Exactly solvable pieces for the spin-3/2 Heisenberg model on an eight-coordinated tetragonal net, J = (1, 1/4)

Spins 3/2 sit on an infinite eight-coordinated tetragonal net. Its 3D cell has four sites (A1 to A4), and A2(0,−1,0) is A2 shifted by (0,−1,0) cells. Each cell's 16 bonds form two symmetry classes:
class 1, J₁ = 1: A1–A2, A1–A2(0,−1,0), A1–A4, A1–A4(−1,0,0), A2–A3, A2–A3(−1,0,0), A3–A4, A3–A4(0,1,0) (making sheets)
class 2, J₂ = 1/4: A1–A2(0,0,−1), A1–A2(0,−1,1), A1–A4(0,0,1), A1–A4(−1,0,−1), A2–A3(0,0,−1), A2–A3(−1,0,1), A3–A4(0,0,−1), A3–A4(0,1,1) (making separate nets)
H = Σ J Sᵢ·Sⱼ counts each bond once, with ħ = 1. Bound the ground-state energy per site, e.

Decimal bounds are rounded outwards (lower ones down, upper ones up). Gaps and percentages come from the printed numbers.

Let cₖ be the mean of ⟨S·S⟩ over class k. The classes have 2 and 2 bonds per site, so e = 2c₁ + (1/2)c₂. An operator inequality on a small piece, averaged over its symmetry copies, constrains c₁ and c₂ in any state. Minimizing e under such constraints gives a lower bound. A piece's sites are numbered as listed, and a sum of spins shares its letter with its quantum number.

Single bonds allow −15/4 ≤ c₁, c₂ ≤ 9/4, so e ≥ −75/8, with the optimum c = (−15/4, −15/4).

Stars.
(a) On the four-arm star {A1, A2, A4, A2(0,−1,0), A4(−1,0,0)}, K = S₂+S₃+S₄+S₅ and T = S₁+K give S₁·K = (1/2)T(T+1) − (1/2)K(K+1) − 15/8, with minimum −21/2 at (K, T) = (6, 9/2) (next −9 at (5, 7/2), then −15/2 at (4, 5/2)). Its four bonds of class 1 give 4c₁ ≥ −21/2, which the last optimum's −15 violates.
(b) On the eight-arm star {A1, A2, A4, A2(0,−1,0), A2(0,0,−1), A4(−1,0,0), A4(0,0,1), A2(0,−1,1), A4(−1,0,−1)}, K = S₂+…+S₉ and T = S₁+K give S₁·K = (1/2)T(T+1) − (1/2)K(K+1) − 15/8, with minimum −39/2 at (K, T) = (12, 21/2) (next −18 at (11, 19/2), then −33/2 at (10, 17/2)). Its bonds 1–2, 1–3, 1–4, 1–6 (class 1) and 1–5, 1–7, 1–8, 1–9 (class 2) give 4c₁ + 4c₂ ≥ −39/2, which the last optimum's −30 violates.
By (a) and (b), e = (3/8)(4c₁) + (1/8)(4c₁ + 4c₂) ≥ −63/16 − 39/16 = −51/8, now at c = (−21/8, −9/4).

Complete multipartite pieces.
(c) On the square {A1, A3, A2, A4} (opposite corners first), K = S₁+S₂, L = S₃+S₄ and T = K+L give K·L = (1/2)T(T+1) − (1/2)L(L+1) − (1/2)K(K+1), with minimum −12 at (K, L, T) = (3, 3, 0) (next −11 at (3, 3, 1)). Its four bonds of class 1 give 4c₁ ≥ −12, which the last optimum's −21/2 satisfies.
They gain nothing, as c = (−21/8, −9/4) still satisfies all 5 inequalities kept for these pieces. The others aren't listed here.

Trial states give upper bounds.
Put A2 and A4 down and A1 and A3 up in every cell. Then 8 of 8 and 8 of 8 bonds are antiparallel, so c = (−9/4, −9/4) and e ≤ −45/8 = −5.625.
On each antiparallel bond of class 1, with i up and j down, now apply exp(−2iθ SˣᵢSʸⱼ), and write s = sin θ, u = cos θ. These gates commute, and a partner of spin S shortens a site's mean spin by u^(2S). Summing 2S over a site's partners gives m = 12. With g = uᵐ⁻¹, a gated bond's ⟨S·S⟩ is multiplied by gᵢgⱼ + s(gᵢ + gⱼ), and any other's by u^(2S) for each partner that its ends don't share:
  c₁ = −(9/4)u²² − (9/2)su¹¹
  c₂ = −(9/4)u²⁴
At s = 0.07, c ≈ (−2.43826, −2.12121) and e ≤ −5.9371.

Each row keeps the pieces above it, except in the last column. Gaps run from the exact fractions above to the −5.9371 of the gated state, relative to its magnitude.
pieces added | inequalities kept for these pieces (the strongest for each left side) | e ≥ | gap | e ≥ from these and single bonds
single bonds | 4 | −9.3750 | 58% | −9.3750
stars | 7 | −6.3750 | 7.4% | −6.3750
complete multipartite pieces | 5 | −6.3750 | 7.4% | −7.1250
The last column also rests on:
  4c₁ + 2c₂ ≥ −33/2, from equal weights on the complete bipartite graph of 2 + 3 sites {A1, A3(−1,0,0), A2, A2(0,0,−1), A4(−1,0,0)}
  for complete multipartite pieces, e = (1/4)(4c₁) + (1/4)(4c₁ + 2c₂) ≥ −3 − 33/8 = −57/8
Of the inequalities kept in all rows together, eight aren't printed above, as no bound in the table needs them.

So −6.3750 ≤ e ≤ −5.9371. The gated state leaves slack 0.7470 in (a) and 1.2621 in (b). Multiplied by 3/8 and 1/8, that is 64% and 36% of the gap of 0.4379. With e ≤ −5.9371, single bonds and the lettered inequalities force −2.625 ≤ c₁ ≤ −2.333; −2.542 ≤ c₂ ≤ −1.374. Separable pairs have c₁ ≥ −9/4, so there are entangled bonds in class 1.

Varying J₂ alone also uses:
  4c₂ ≥ −21/2, from equal weights on the four-arm star {A1, A2(0,0,−1), A4(0,0,1), A2(0,−1,1), A4(−1,0,−1)}
The bound is then a broken line:
J₂ | optimal c | e ≥
0 to 1 | (−21/8, −9/4) | −21/4 − (9/2)J₂
1 to 2 | (−9/4, −21/8) | −9/2 − (21/4)J₂